Which solvable potential comes closest to a potential that changes its power?

In the continuum in three dimensions, H = −∇² + V(r) (ħ = 1, mass ½), with V(r) = 4√(1 + r). With n radial nodes, bound the levels (n = 0, ℓ = 3), (n = 1, ℓ = 2), (n = 2, ℓ = 1) and (n = 2, ℓ = 3) by pointwise comparison with solvable potentials. Errors, in brackets, are relative to the kinetic energy.

Bounds are rounded outwards (lower ones down, upper ones up). Errors and the gap come from the printed numbers.

Let U be V plus the centrifugal term. If U − W ≥ c everywhere, min–max puts each level above c plus W's level, and U − W ≤ c puts it below. Each c is proved in interval arithmetic, for rounded parameters. Only some of the forms tried are listed. On each side the last is the best, leaving aside any that barely improves on a simpler one. Errors are measured from the middle of the node count's interval.

For n = 0, ℓ = 3, U = 4√(1 + r) + 12/r², and a validated node count gives 9.9992 < E < 9.9993, with a kinetic energy near 1.61.
- The Coulomb form, W = s(s − 1)/r² − b/r, has the level −b²/(2n + 2s)². With s = 4 and b = 9.99: W = 12/r² − 9.99/r and U − W ≥ 11.319, tightest at r ≈ 3.2. Adding −(9.99/8)² ≈ −1.5594 gives E ≥ 9.75 (15%).
- The Pöschl–Teller form, W = α²s(s − 1)/sinh²(αr) − α²b(b + 1) sech²(αr), has the level −α²(b − s − 2n)² if b > s + 2n. With α = 0.19, s = 3.67 and b = 12.1: W = 0.35374029/sinh²(0.19r) − 5.722211 sech²(0.19r) and U − W ≥ 12.5506, tightest at r ≈ 2.4. Adding −(0.19·8.43)² ≈ −2.5654 gives E ≥ 9.985 (0.89%).
- From below, the search found no gain from moving s away from 4 in the Coulomb form.
- The oscillator form, W = s(s − 1)/r² + b²r², has the level b(4n + 2s + 1). With s = 4 and b = 0.365: W = 12/r² + 0.133225r² and U − W ≤ 6.854, tightest at r ≈ 3.5. Adding 0.365·9 ≈ 3.285 gives E ≤ 10.14 (8.7%).
- The trigonometric Rosen–Morse form, W = s(s − 1)α²/sin²(αr) − bα cot(αr), has the level −b²/(2n + 2s)² + α²(n + s)² inside a wall at π/α. With α = 0.27, s = 5.06 and b = 11.4: W = 1.49762844/sin²(0.27r) − 3.078 cot(0.27r) and U − W ≤ 9.4147, tightest at r ≈ 2.4 and 4.2. Adding 1.3662² − (11.4/10.12)² ≈ 0.5975 gives E ≤ 10.013 (0.85%).
- From above, the search found no gain from moving s away from 4 in the oscillator form.
The gap is 1.7%. This is how far the two best curves lie from U:
r | 1.8 | 2.5 | 3.4 | 4.4 | 5.5
probability inside r | 2% | 15% | 51% | 85% | 98%
Pöschl–Teller, below | 0.0391 | 0.0008 | 0.0087 | 0.0089 | 0.0583
trigonometric Rosen–Morse, above | 0.0554 | 0.0011 | 0.0059 | 0.0008 | 0.0639

For n = 1, ℓ = 2, U = 4√(1 + r) + 6/r², and a validated node count gives 10.4791 < E < 10.4792, with a kinetic energy near 1.72.
- Coulomb, with s = 3 and b = 10: W = 6/r² − 10/r and U − W ≥ 11.322, tightest at r ≈ 3.2. Adding −(10/8)² ≈ −1.563 gives E ≥ 9.75 (42%).
- Pöschl–Teller, with α = 0.2, s = 2.75 and b = 11.8: W = 0.1925/sinh²(0.2r) − 6.0416 sech²(0.2r) and U − W ≥ 12.4335, tightest at r ≈ 4.8. Adding −(0.2·7.05)² ≈ −1.9881 gives E ≥ 10.445 (2.0%).
- Oscillator, with s = 3 and b = 0.332: W = 6/r² + 0.110224r² and U − W ≤ 7.181, tightest at r ≈ 4.0. Adding 0.332·11 ≈ 3.652 gives E ≤ 10.84 (21%).
- Trigonometric Rosen–Morse, with α = 0.29, s = 3.96 and b = 9.49: W = 0.98578656/sin²(0.29r) − 2.7521 cot(0.29r) and U − W ≤ 9.3732, tightest at r ≈ 1.6 and 4.8. Adding 1.4384² − (9.49/9.92)² ≈ 1.15381 gives E ≤ 10.528 (2.8%).

For n = 2, ℓ = 1, U = 4√(1 + r) + 2/r², and a validated node count gives 10.9579 < E < 10.9580, with a kinetic energy near 1.82.
- Coulomb, with s = 2 and b = 10: W = 2/r² − 10/r and U − W ≥ 11.322, tightest at r ≈ 3.2. Adding −(10/8)² ≈ −1.563 gives E ≥ 9.75 (66%).
- Pöschl–Teller, with α = 0.2, s = 1.79 and b = 12.4: W = 0.056564/sinh²(0.2r) − 6.6464 sech²(0.2r) and U − W ≥ 12.6192, tightest at r ≈ 5.4. Adding −(0.2·6.61)² ≈ −1.7477 gives E ≥ 10.871 (4.8%).
- Oscillator, with s = 2 and b = 0.301: W = 2/r² + 0.090601r² and U − W ≤ 7.549, tightest at r ≈ 4.6. Adding 0.301·13 ≈ 3.913 gives E ≤ 11.47 (28%).
- Trigonometric Rosen–Morse, with α = 0.29, s = 3.09 and b = 8.76: W = 0.54312621/sin²(0.29r) − 2.5404 cot(0.29r) and U − W ≤ 9.661, tightest at r ≈ 1.3 and 5.6. Adding 1.4761² − (8.76/10.18)² ≈ 1.438 gives E ≤ 11.10 (7.8%).

For n = 2, ℓ = 3, U = 4√(1 + r) + 12/r², and a validated node count gives 12.1083 < E < 12.1084, with a kinetic energy near 2.09.
- Coulomb, with s = 4 and b = 16.4: W = 12/r² − 16.4/r and U − W ≥ 13.022, tightest at r ≈ 4.4. Adding −(16.4/12)² ≈ −1.868 gives E ≥ 11.15 (46%).
- Pöschl–Teller, with α = 0.15, s = 3.65 and b = 17.5: W = 0.21763125/sinh²(0.15r) − 7.284375 sech²(0.15r) and U − W ≥ 14.247, tightest at r ≈ 2.0 and 6.6. Adding −(0.15·9.85)² ≈ −2.18301 gives E ≥ 12.063 (2.2%).
- Oscillator, with s = 4 and b = 0.258: W = 12/r² + 0.066564r² and U − W ≤ 8.192, tightest at r ≈ 5.8. Adding 0.258·17 ≈ 4.386 gives E ≤ 12.58 (23%).
- Trigonometric Rosen–Morse, with α = 0.21, s = 5.47 and b = 15.6: W = 1.07828469/sin²(0.21r) − 3.276 cot(0.21r) and U − W ≤ 10.8015, tightest at r ≈ 6.9. Adding 1.5687² − (15.6/14.94)² ≈ 1.37051 gives E ≤ 12.173 (3.1%).

By these comparisons, the step from (n = 0, ℓ = 3) up to (n = 1, ℓ = 2) is between 0.43 and 0.55, which proves their order.